A Delsarte–Yudin test of the axes through the 2-element subsets of 17 objects as a ground state of 1/r² on ℝP¹⁵

N = 136 undirected axes in ℝ¹⁶ act as classical particles. Two at an angle θ have the distance r = sin θ. The energy E sums 1/r² over all 9180 pairs, and E₀ is its minimum. The candidate is the axes through the vectors in ℝ¹⁷ with 2 entries 15 and 15 entries −2, normalized, in the hyperplane of zero sum.

Bounds are rounded outwards (lower ones down, upper ones up). Unlike other decimals, differences from a bound (also as percentages) use its printed value.

Each has squared length 510. Moving j of the positive entries, in C(2, j) C(15, j) ways, lowers the dot product by 289j, so the inner product of the unit vectors is 1 − (17/30)j. For axes these inner products are squared.

With t = cos²θ, a pair has f(t) = 1/(1 − t). The zonal polynomials of ℝP¹⁵ are P₁ = (16t − 1)/15, P₂ = (120t² − 36t + 1)/85, P₃ = (704t³ − 440t² + 60t − 1)/323, … Decimals are calculated from unrounded values, and then rounded.
t | partners n | f | P₁ | P₂ | P₃
4/225 | 105 | 225/221 | −161/3375 | 79/16875 | −0.00021189
169/900 | 30 | 900/731 | 451/3375 | −607/33750 | −0.0018163
So E/N = ½ Σ n f = 1366875/19006. The candidate's structure factors S_k = 1 + Σ n P_k are S₁ = 0, S₂ = 119/125, S₃ = 296021/320625, so it's a 1-design. Any configuration's S_k are sums of squares, and for h = Σ c_k P_k,
2E/N = 136c₀ − h(1) + Σ n (f − h) + Σ_(k≥1) c_k S_k.
A bound needs h ≤ f and c₁, c₂, … ≥ 0.

Interpolating f at its own 4/225, 4/225, 169/900, 169/900 gives Newton coefficients 225/221, 50625/48841, 1.27616, 1.5712, and h = 1.07635 + 1.35038 P₁ + 1.35098 P₂ + 0.720876 P₃. It proves E₀/N ≥ 70.942, and misses the candidate by (c₂S₂ + c₃S₃)/2 ≈ 0.976.

With S₁ = 0 the 135 partners have the mean t = 1/18, so Jensen's inequality suggests a tangent there. At t = 1/18, f = 18/17 and f′ = 324/289, so the tangent is h = 1233/1156 + (1215/1156) P₁. The slack f − h = (324/289)(t − 1/18)²/(1 − t) is nonnegative on [0, 1). Hence E₀/N ≥ (136c₀ − h(1))/2 = (136 × 1233/1156 − 36/17)/2, and
71.470 ≤ E₀/N ≤ 71.919.

These bounds differ by 0.449, which is 58% of the 0.774 saved over random positions. Of the slack, 19.1% comes from t = 4/225 and 80.9% from t = 169/900. The candidate is not a ground state: numerical descent reaches a verified E/N ≤ 71.557, which is below the candidate's E/N by 0.361, or 80% of the gap. So 71.470 ≤ E₀/N ≤ 71.557.